Weighted Anderson clusters for a spin-½ Heisenberg strip with four sites, two triangles and one square per cell

Each cell n ∈ ℤ has spins aₙ, bₙ, cₙ and dₙ of length ½ (ħ = 1), and

H = Σₙ [aₙ·bₙ + cₙ·dₙ + aₙ·cₙ + bₙ·dₙ + bₙ·cₙ + cₙ·bₙ₊₁ + dₙ·aₙ₊₁].

Bound the ground-state energy per cell, e, by sharing each coupling among its copies in a finite cluster, equally and then optimally.

Gaps come from the printed, rounded bounds.

If the translates of K add up to H, then e is at least K's lowest level. All bounds are verified and rounded outwards. On the consecutive sites a₁, b₁, c₁, d₁, a₂, b₂ (written a₁…b₂), equal shares give

K = (1/2) (a₁·b₁ + a₂·b₂) + c₁·d₁ + a₁·c₁ + b₁·d₁ + b₁·c₁ + c₁·b₂ + d₁·a₂.

The sectors of K begin at −2.378 for total spin 0 (5 multiplets), −2.067 for 1 (9), −0.834 for 2 (5) and 1.75 for 3 (1). So e ≥ −2.378.

On a₁…c₂, equal shares give

K = (1/2) (a₁·b₁ + a₂·b₂ + a₁·c₁ + a₂·c₂ + b₁·c₁ + b₂·c₂) + c₁·d₁ + b₁·d₁ + c₁·b₂ + d₁·a₂.

The sectors of K begin at −2.356 for total spin ½ (14 multiplets), −1.829 for 3/2 (14), −0.544 for 5/2 (6) and 1.75 for 7/2 (1). So e ≥ −2.356.

The lowest multiplet has ⟨a₁·b₁⟩ = −0.60 and ⟨a₂·b₂⟩ = −0.35; ⟨a₁·c₁⟩ = −0.203 and ⟨a₂·c₂⟩ = −0.171; ⟨b₁·c₁⟩ = 0.14 and ⟨b₂·c₂⟩ = −0.01. To first order, moving part of a positive coupling to a copy with a higher mean raises the level, though the joint optimum need not follow this for every copy. Optimizing and rounding gives

K = 0.2 a₁·b₁ + 0.8 a₂·b₂ + c₁·d₁ + 0.6 a₁·c₁ + 0.4 a₂·c₂ + b₁·d₁ + 1.2 b₁·c₁ − 0.2 b₂·c₂ + c₁·b₂ + d₁·a₂.

The sectors of K begin at −2.2803 for total spin ½, −2.190 for 3/2, −0.772 for 5/2 and 1.75 for 7/2. So e ≥ −2.281. This cluster's −2.280 in the table below uses the shares before rounding.

Matrix-product states of bond dimension χ give e ≤ −1.757 (χ = 2), −2.073 (χ = 4), −2.130 (χ = 8), −2.1328 (χ = 16) and −2.1329 (χ = 32 to 48). For 14 of the 31 clusters tried, picked by their results, the table has the lower bound with equal shares, that level's total spin, and the bound with optimized shares. A gap is the distance to −2.1329 as a fraction of |e| ≈ 2.1329.

cluster | spins | states | equal shares | total spin | gap | optimized | gap | time
a₁…b₂ | 6 | 64 | −2.378 | 0 | 11% | −2.377 | 11% | 0.01 s
a₁…c₂ | 7 | 128 | −2.356 | ½ | 10% | −2.280 | 6.9% | 0.03 s
c₁…b₃ | 8 | 256 | −2.431 | 0 | 14% | −2.225 | 4.3% | 0.07 s
a₁…a₃ | 9 | 512 | −2.317 | ½ | 8.6% | −2.175 | 2.0% | 0.09 s
a₁…b₃ | 10 | 1024 | −2.277 | 0 | 6.8% | −2.163 | 1.4% | 0.1 s
b₁…c₃ | 10 | 1024 | −2.196 | 1 | 3.0% | −2.167 | 1.6% | 0.2 s
c₁…a₄ | 11 | 2048 | −2.219 | ½ | 4.0% | −2.156 | 1.1% | 0.2 s
a₁…d₃ | 12 | 4096 | −2.326 | 0 | 9.1% | −2.150 | 0.80% | 0.7 s
b₁…a₄ | 12 | 4096 | −2.203 | 1 | 3.3% | −2.148 | 0.71% | 0.4 s
c₁…b₄ | 12 | 4096 | −2.274 | 0 | 6.6% | −2.153 | 0.94% | 0.5 s
d₁…c₄ | 12 | 4096 | −2.203 | 1 | 3.3% | −2.148 | 0.71% | 0.4 s
a₁…a₄ | 13 | 8192 | −2.241 | ½ | 5.1% | −2.145 | 0.57% | 0.8 s
a₁…b₄ | 14 | 16384 | −2.234 | 0 | 4.7% | −2.1415 | 0.40% | 3 s
c₁…d₄ | 14 | 16384 | −2.234 | 0 | 4.7% | −2.1415 | 0.40% | 3 s

So −2.1415 ≤ e ≤ −2.1329. The lower bound comes from the row a₁…b₄, by a separate certificate that is not printed. The cluster c₁…b₄, which cuts a₁·c₁, b₁·d₁, b₁·c₁ on the left and a₄·c₄, b₄·d₄, b₄·c₄ on the right, leaves an optimized gap of 0.0201, which is 1.3 times the 0.0151 of b₁…a₄, which cuts a₁·b₁, a₁·c₁, c₀·b₁ on the left and a₄·b₄, a₄·c₄, c₃·b₄ on the right.

On c₁…d₄, the rounded shares below, listed from left to right, prove e ≥ −2.1420. This cluster's −2.1415 in the table above uses the shares before rounding. At the optimum, some state of the lowest level gives all copies of a term one mean. The means are uncertified.

term | copies' means at equal shares | new shares | common mean at the optimum | trial state
aₙ·bₙ | −0.39, −0.38, −0.35 | 0.17, 0.57, 0.26 | −0.430 | −0.445
cₙ·dₙ | −0.45, −0.40, −0.42, −0.55 | −0.01, 0.49, 0.52, 0 | −0.433 | −0.445
aₙ·cₙ | −0.24, −0.28, −0.43 | 0.29, 0.54, 0.17 | −0.260 | −0.237
bₙ·dₙ | −0.24, −0.27, −0.37 | 0.35, 0.53, 0.12 | −0.259 | −0.237
bₙ·cₙ | 0.10, 0.12, 0.20 | 0.32, 0.51, 0.17 | 0.129 | 0.122
cₙ·bₙ₊₁ | −0.52, −0.50, −0.46 | 0.09, 0.53, 0.38 | −0.462 | −0.463
dₙ·aₙ₊₁ | −0.50, −0.45, −0.39 | 0.07, 0.53, 0.4 | −0.426 | −0.428

Periodic rings have the uncertified energies per cell −2.2249 for 2 cells (below [−2.1415, −2.1329]), −2.1214 for 3 (above) and −2.1374 for 4 (inside).

With coupling J on dₙ·aₙ₊₁, the cluster a₁…c₂ has these rounded best shares. The upper bounds use χ ≤ 16.

J | equal-share bound | shares of aₙ·bₙ | aₙ·cₙ | bₙ·cₙ | e ≥ | e ≤
0.25 | −2.095 | 0.5, 0.5 | 0.75, 0.25 | 1, 0 | −2.052 | −1.902
0.5 | −2.151 | 0.4, 0.6 | 0.7, 0.3 | 1, 0 | −2.117 | −1.958
1.5 | −2.630 | 0.2, 0.8 | 0.6, 0.4 | 1.2, −0.2 | −2.509 | −2.379
2 | −2.939 | 0.2, 0.8 | 0.6, 0.4 | 1.1, −0.1 | −2.787 | −2.672